Spectral gap of a quantum graph with 14 vertices and 20 wires

The wires are AB, AC, AD, AG, BC, BM, CF, DE, DH, EF, EG, FK, GH, HI, HL, IJ, IK, JK, JL, LN of length 1. The Hamiltonian is −d²/dx², with ψ continuous and outgoing slopes that add up to zero at each vertex, so λ₁ = 0. Bound the gap λ₂. How far does it fall when a wire is cut at its midpoint?

Bounds are rounded outwards (lower ones down, upper ones up). Percentages and ratios come from the printed bounds.

Cutting BM or LN disconnects the graph, so rearrangement compares it only with an interval of the same length 20 (Nicaise): λ₂ ≥ π²/400 ≥ 0.0246.

From above, take ψ linear on each wire, with A = 6, B = 10, C = 7, D = 2, E = 2, F = 2, G = 2, H = −3, I = −7, J = −8, K = −5, L = −9, M = 12, N = −11.

wire | ℓ | ∫ψ′² | ∫ψ | ∫ψ²
AB | 1 | 16 | 8 | 196/3
AC | 1 | 1 | 13/2 | 127/3
AD | 1 | 16 | 4 | 52/3
AG | 1 | 16 | 4 | 52/3
BC | 1 | 9 | 17/2 | 73
BM | 1 | 4 | 11 | 364/3
CF | 1 | 25 | 9/2 | 67/3
DE | 1 | 0 | 2 | 4
DH | 1 | 25 | −1/2 | 7/3
EF | 1 | 0 | 2 | 4
EG | 1 | 0 | 2 | 4
FK | 1 | 49 | −3/2 | 19/3
GH | 1 | 25 | −1/2 | 7/3
HI | 1 | 16 | −5 | 79/3
HL | 1 | 36 | −6 | 39
IJ | 1 | 1 | −15/2 | 169/3
IK | 1 | 4 | −6 | 109/3
JK | 1 | 9 | −13/2 | 43
JL | 1 | 1 | −17/2 | 217/3
LN | 1 | 4 | −10 | 301/3
all | 20 | 257 | 1/2 | 2267/3

With its mean removed, λ₂ ≤ 257/(2267/3 − (1/2)²/20) = 61680/181357 ≤ 0.3402.

On all such functions, ∫ψ′² − 0.33∫ψ² has the diagonal (3.56, 2.67, 2.67, 2.67, 2.67, 2.67, 2.67, 3.56, 2.67, 2.67, 2.67, 2.67, 0.89, 0.89) and the off-diagonals −1.055 for ℓ = 1. Of its pivots 3.56, 2.36, 1.56, 2.16, 2.15, 1.22, 0.166, −22.4, 2.72, 2.26, 2.17, 2.24, 0.308, 0.041, one is negative, so these functions' gap exceeds 0.33. The rest of a general ψ vanishes at the vertices, adds its energy without a cross term, and costs at least π². By Cauchy–Schwarz, 1/λ₂ ≤ 1/0.33 + 1/π², so λ₂ ≥ 0.3193. Dividing the wires into equal elements, the same two arguments give:

length | nodes | lower | upper | width/upper | time
1 | 14 | 0.325 | 0.337 | 3.6% | 2 ms
1/2 | 34 | 0.3267 | 0.3295 | 0.85% | 3 ms
1/4 | 74 | 0.32707 | 0.32776 | 0.21% | 6 ms
1/8 | 154 | 0.32716 | 0.32734 | 0.055% | 20 ms

On a wire of length ℓ, a solution of energy k² is fixed by its end values, which allows an exact count. The number of levels below k² is Σ⌊kℓ/π⌋ plus the number of negative Gaussian pivots of the vertex matrix with diagonal Σ cot kℓ and off-diagonals −1/sin kℓ.

Here every kℓ is below π, so only the pivots count.

k | pivots, A to N | count
0.572 | 6.21, 4.11, 2.71, 3.76, 3.75, 2.09, 0.155, −80.7, 4.70, 3.93, 3.66, 3.85, 0.513, 0.00013 | 1
0.57201 | 6.21, 4.11, 2.71, 3.76, 3.75, 2.09, 0.154, −80.8, 4.70, 3.93, 3.66, 3.85, 0.513, −1.9×10⁻⁵ | 2

The count alone gives 0.327184 ≤ λ₂ ≤ 0.327196, and its lower bound is 13 times the first one.

A cut only removes a constraint, so it cannot raise λ₂. The same count is repeated for each wire that lies on a loop.

cut | trial ψ at its vertices | new λ₂ ≥ | new λ₂ ≤ | change of midpoint
FK | 2, −5 | 0.17655 | 0.17656 | −46%
HL | −3, −9 | 0.20870 | 0.20871 | −36%
CF | 7, 2 | 0.21606 | 0.21607 | −34%
DH | 2, −3 | 0.24212 | 0.24213 | −26%
GH | 2, −3 | 0.24212 | 0.24213 | −26%
AB | 6, 10 | 0.26133 | 0.26134 | −20%
AD | 6, 2 | 0.26567 | 0.26568 | −19%
AG | 6, 2 | 0.26567 | 0.26568 | −19%
HI | −3, −7 | 0.27535 | 0.27536 | −16%
BC | 10, 7 | 0.28596 | 0.28597 | −13%
JK | −8, −5 | 0.29545 | 0.29546 | −9.7%
IK | −7, −5 | 0.31975 | 0.31976 | −2.3%
AC | 6, 7 | 0.32479 | 0.32480 | −0.73%
IJ | −7, −8 | 0.31912 | 0.31913 | −2.5%
JL | −8, −9 | 0.32241 | 0.32242 | −1.5%
DE | 2, 2 | 0.32701 | 0.32702 | −0.05%
EF | 2, 2 | 0.32421 | 0.32422 | −0.91%
EG | 2, 2 | 0.32701 | 0.32702 | −0.05%

Among these, the largest fall is 46%, for FK.